Whole electrons as constraints: cis-difluorodiazene (FNNF) as the N1–N2 bond stretches, (8e, 8o)

The model geometry is planar C2v, with these bond lengths in Å: N1–F1, N2–F2 1.36; N1–N2 1.21. Angle: F1–N1–N2 115°. Dihedral: F1–N1–N2–F2 0°. From there N1–N2 is set to r = 1.21, 2.4, 3 and 3.9 Å, the pieces moving rigidly. At each point H is the Coulomb Hamiltonian of 8 electrons in the 8 active orbitals of a ¹A₁ CASSCF/cc-pVDZ solution, with 12 inner orbitals (5 a₁, 1 a₂, 1 b₁, 5 b₂) kept full. This finite model is defined by its integrals in double precision, and its lower bounds say nothing about the continuum.

The active orbitals are rotated to diagonalize their Löwdin population on one side of the bond, A (F1 and N1), assigned to A if that exceeds ½, and made natural within each side. At 3.9 Å, A has orbitals 1, 2, 3 and 4 of these (C2v labels; each is a mixture of the two symmetries shown):
1 (a₁/b₂): σ(N1–F1); F1 2p 64%, N1 2p 35%
2 (a₁/b₂): N1 2p
3 (a₂/b₁): N1 2pπ
4 (a₁/b₂): σ*(N1–F1); N1 2p 54%, F1 2p 29%
5 (a₁/b₂): σ(N2–F2); F2 2p 64%, N2 2p 35%
6 (a₁/b₂): N2 2p
7 (a₂/b₁): N2 2pπ
8 (a₁/b₂): σ*(N2–F2); N2 2p 54%, F2 2p 29%

E(r) is H's lowest singlet eigenvalue, in millihartree (mEh) from −307.760 hartree, and the stretching energy is E(3.9 Å) − E(1.21 Å). Do the density-matrix lower bounds share out fractions of an electron, and what does it buy to forbid that?

Energy bounds are rounded outwards (lower ones down, upper ones up). The gaps and percentages that follow come from the printed numbers.

⟨H⟩ is linear in the one- and two-electron density matrices (the moments), so its minimum under conditions that every state obeys is a lower bound, here certified in interval arithmetic. The minimizing moments are called the optimum. With annihilators a, occupations n = a†a and their total N, ⟨B†B⟩ ≥ 0 for any linear combination B of monomials aa (D), a†a† (Q) or a†a (G). For aaa (T1) or a†aa (T2), the three-electron terms cancel in ⟨B†B + BB†⟩ ≥ 0. The moments are spin-invariant, and obey the sum rules ⟨X(N − 8)⟩ = ⟨XS_z⟩ = 0 for X = 1 or a†a.

A count K, meaning a sum of occupations with integer coefficients, has integer eigenvalues, so ⟨(K − j)(K − j − 1)⟩ ≥ 0 for every whole j. This cut is linear in the moments. It says that if ⟨K⟩ has the fractional part f, then K's variance is at least f(1 − f), where G only asks for 0.

Full CI gives a numerically exact trial state Ψ, and a stretching energy of 133.938 mEh. Each lower bound below is followed by its gap to the trial energy, as a share of that. N_A counts the active electrons on A, and is listed by its mean and variance (rounded and uncertified).
r | E ≤ | N_A in Ψ | E ≥ by DQG | its N_A | E ≥ by DQG+T1+T2 | its N_A
1.21 Å | 0.196 | 4.000, 0.638 | −13.85 (10%) | 4.000, 0.605 | −0.368 (0.42%) | 4.000, 0.635
2.4 Å | 136.026 | 4.000, 0.041 | 125.86 (7.6%) | 4.000, 0.048 | 135.599 (0.32%) | 4.000, 0.041
3 Å | 134.198 | 4.000, 0.005 | 128.68 (4.1%) | 4.000, 0.009 | 134.144 (0.040%) | 4.000, 0.005
3.9 Å | 134.134 | 4.000, 0.000 | 129.92 (3.1%) | 4.000, 0.002 | 134.130 (0.0030%) | 4.000, 0.000
At 3.9 Å neither optimum clearly breaks the cut for N_A, but other counts can still be too sharp.

At 3.9 Å, Ψ has the leading weights |21102110⟩ 0.953, |01122110⟩ 0.019, |21100112⟩ 0.019, |11112110⟩ 0.0034 (digits are occupations), and the mean occupations 1.96, 1.00, 1.00, 0.04, 1.96, 1.00, 1.00, 0.04. The DQG optimum has 1.95, 1.00, 1.00, 0.05, 1.95, 1.00, 1.00, 0.05. A search over coefficients 0 and ±1 now adds, at first one at a time, cuts that are violated by over 0.001 (n with no arrow counts both spins). Each line describes the optimum under the cuts above it, only the first few are shown, and a sum marked ≈ was taken before rounding. From DQG, each line's cut is the best of up to six tried.

From DQG, where E ≥ 129.92:
K = n₁↑ + n₂↑ + n₄↑ + n₅↓ + n₆↑ + n₇↑ − n₅↑ has the mean 2.500 and the variance 0.216, below 0.500×0.500 = 0.250 (in Ψ, 2.500 and 0.258). Imposing ⟨(K − 2)(K − 3)⟩ ≥ 0 gains next to nothing.
K = n₁ + n₂↑ + n₄ + n₅↑ + n₈↑ − n₅↓ − n₈↓ has the mean 2.500 and the variance 0.223, below 0.500×0.500 = 0.250 (in Ψ, 2.500 and 0.257). Imposing ⟨(K − 2)(K − 3)⟩ ≥ 0 gives E ≥ 130.00, with 1.9% of the gap closed so far.
K = n₁↑ + n₂↑ + n₄↑ + n₆↑ + n₇↑ − n₅↑ − n₈↑ has the mean 1.500 and the variance 0.230, below 0.500×0.500 = 0.250 (in Ψ, 1.500 and 0.257). Imposing ⟨(K − 1)(K − 2)⟩ ≥ 0 gives E ≥ 130.49, with 14% of the gap closed so far.
K = n₆ + n₇ + n₈↑ − n₃ has the mean 1.0245 and the variance 0.0146, below 0.0245×0.9755 = 0.0239 (in Ψ, 1.0217 and 0.0214). Imposing ⟨(K − 1)(K − 2)⟩ ≥ 0 gives E ≥ 130.53, with 14% of the gap closed so far.
K = n₃ + n₆ + n₇ + n₈↑ − n₂ has the mean 2.024 and the variance 0.010, below 0.024×0.976 = 0.023 (in Ψ, 2.022 and 0.022). Imposing ⟨(K − 2)(K − 3)⟩ ≥ 0 gives E ≥ 130.60, with 16% of the gap closed so far.

At 2.4 Å, the orbitals are 1 [σ(N1–F1), a₁/b₂], 2 [N1 2p, a₁/b₂], 3 [N1 2pπ, a₂/b₁], 4 [σ*(N1–F1), a₁/b₂], 5 [σ(N2–F2), a₁/b₂], 6 [N2 2p, a₁/b₂], 7 [N2 2pπ, a₂/b₁] and 8 [σ*(N2–F2), a₁/b₂], with the first 4 on A. Ψ has the leading weights |21102110⟩ 0.913, |01122110⟩ 0.019, |21100112⟩ 0.019, |22102010⟩ 0.017, and the mean occupations 1.96, 1.00, 1.00, 0.04, 1.96, 1.00, 1.00, 0.04. The DQG optimum has 1.95, 1.00, 1.00, 0.05, 1.95, 1.00, 1.00, 0.05.

From DQG, where E ≥ 125.86:
K = n₄↑ + n₇↑ + n₈↓ − n₄↓ − n₈↑ has the mean 0.500 and the variance 0.231, below 0.500×0.500 = 0.250 (in Ψ, 0.500 and 0.258). Imposing ⟨K(K − 1)⟩ ≥ 0 gives E ≥ 126.05, with 1.9% of the gap closed.
K = n₄↑ + n₆↑ − n₄↓ has the mean 0.500 and the variance 0.238, below 0.500×0.500 = 0.250 (in Ψ, 0.500 and 0.253). Imposing ⟨K(K − 1)⟩ ≥ 0 gives E ≥ 126.33, with 4.6% of the gap closed so far.
K = n₃↓ + n₅↓ + n₈↓ − n₁↓ − n₄↓ has the mean 0.5002 and the variance 0.2414, below 0.5002×0.4998 = 0.2500 (in Ψ, 0.5000 and 0.2559). Imposing ⟨K(K − 1)⟩ ≥ 0 gives E ≥ 126.37, with 5.0% of the gap closed so far.

The lower bounds after up to 107 such cuts each (at most 12 a round), with the share of each gap that the cut for N_A alone closes, and that all of them close (– if the search found none violated by over 0.001 at the start, or there was no gap):
r | DQG and cuts | N_A alone | all cuts | DQG+T1+T2 and cuts | N_A alone | all cuts
1.21 Å | −13.85 (10%) | – | 0% | −0.368 (0.42%) | – | –
2.4 Å | 126.53 (7.1%) | – | 6.6% | 135.599 (0.32%) | – | –
3 Å | 129.84 (3.3%) | – | 21% | 134.144 (0.040%) | – | –
3.9 Å | 131.97 (1.6%) | – | 49% | 134.130 (0.0030%) | – | –

At 3.9 Å, DQG with cuts (33 s, the whole search included) is still looser than DQG+T1+T2 without (7.8 s). In this orbital space the stretching energy is at least 129.92 − 0.196 = 129.724 mEh by DQG, and at least 134.130 − 0.196 = 133.934 by DQG+T1+T2.